Glauber dynamics of the Ising antiferromagnet on the kagome lattice

Every site of the kagome lattice (each site has 4 neighbours) has a spin + or −. A configuration's weight has a factor 1/2 per bond with equal spins. At rate 1 each site is redrawn given the rest. Bound the generator's least nonzero decay rate Δ, for all large periodic systems whose sides are multiples of 6 cells.

All bounds and ranges are rounded outwards (lower limits down, upper ones up). The percentage width comes from the printed bounds.

Dobrushin's bound. A one-site difference between two coupled copies heals at rate 1. It spreads to a neighbour no faster than its influence, the total variation by which it changes that neighbour's law. So Δ ≥ 1 − Σ influence. Throughout, outside neighbours are treated as independent, even if shared or adjacent, which only adds cases. A site's law, as one neighbour (the partner) changes, with one row for each value of its odds:
other neighbours | odds +:− without the partner | P(+) if the partner is +, − | influence
+++ | 1:8 | 1/17, 1/5 | 12/85
++− | 1:2 | 1/5, 1/2 | 3/10
+−− | 2:1 | 1/2, 4/5 | 3/10
−−− | 8:1 | 4/5, 16/17 | 12/85
Here 1 − (4·0.3) is −1/5, so it fails.

Pairs. Minus the generator is a sum H of projectors hₓ = 1 − (conditional average over site x), which commute unless adjacent, so H² ≥ H + Σ{h,h′} over bonds. Also {h,h′} ≥ −c(h + h′), with c the two sites' maximal correlation given the rest. The largest distinct values:
their odds without each other | joint weights | c²
1:2, 1:2 | [[1,4], [4,4]] | 12²/(5·8·5·8) = 9/100
So the largest c equals the largest influence, and this gains nothing on Dobrushin.

Clusters. A semidefinite program shares the products in H² among the bonds and the connected sets of k sites, so that each set's Σb{h,h′} + Σah is ≥ 0 for every boundary. Then Δ ≥ 1 − Σa, summed over the sets that contain a site.
k | shapes | boundary cases | Δ ≥ (each a constant) | Δ ≥ (each a depends on the neighbours) | unknowns in the latter | seconds
2 | 1 | 10 | fails (≈ −0.20) | fails (≈ −0.14) | 8 | 0.01
3 | 2 | 50 | 0.399 | 0.403 | 37 | 0.06
4 | 2 | 136 | 0.403 | 0.412 | 68 | 0.8
5 | 4 | 517 | 0.414 | 0.429 | 154 | 28
Without the positive products of non-neighbours, k = 5 gives 0.422.

Upper bound. Δ ≤ ⟨H²⟩/⟨H⟩ for any test function. Take Σεₓuₓ, with u = 1, −1 on +, − and ε having phases in multiples of π/3 whose differences have mean cosine −1/2 (averaging over the pattern's symmetric images gives every such bond that mean). With dₓ = hₓuₓ, the ratio is 1 + 2Σ_bonds Re(ε*ε′)⟨dd′⟩/Σ_sites |ε|²⟨d²⟩. Each average lies between its extremes over all boundary conditions of a surrounding patch:
patch | ⟨d²⟩ | ⟨dd′⟩ | Δ ≤
7 sites (0.01 s) | 0.604 to 0.823 | 0.152 to 0.221 | 0.631
10 sites (0.02 s) | 0.646 to 0.806 | 0.164 to 0.221 | 0.594
14 sites (0.03 s) | 0.706 to 0.774 | 0.176 to 0.211 | 0.546
20 sites (0.5 s) | 0.737 to 0.76 | 0.189 to 0.201 | 0.503
Per cell, the last is 1 + (−6·0.189)/(3·0.76). So 0.429 ≤ Δ ≤ 0.503, a width of 15% of the upper bound.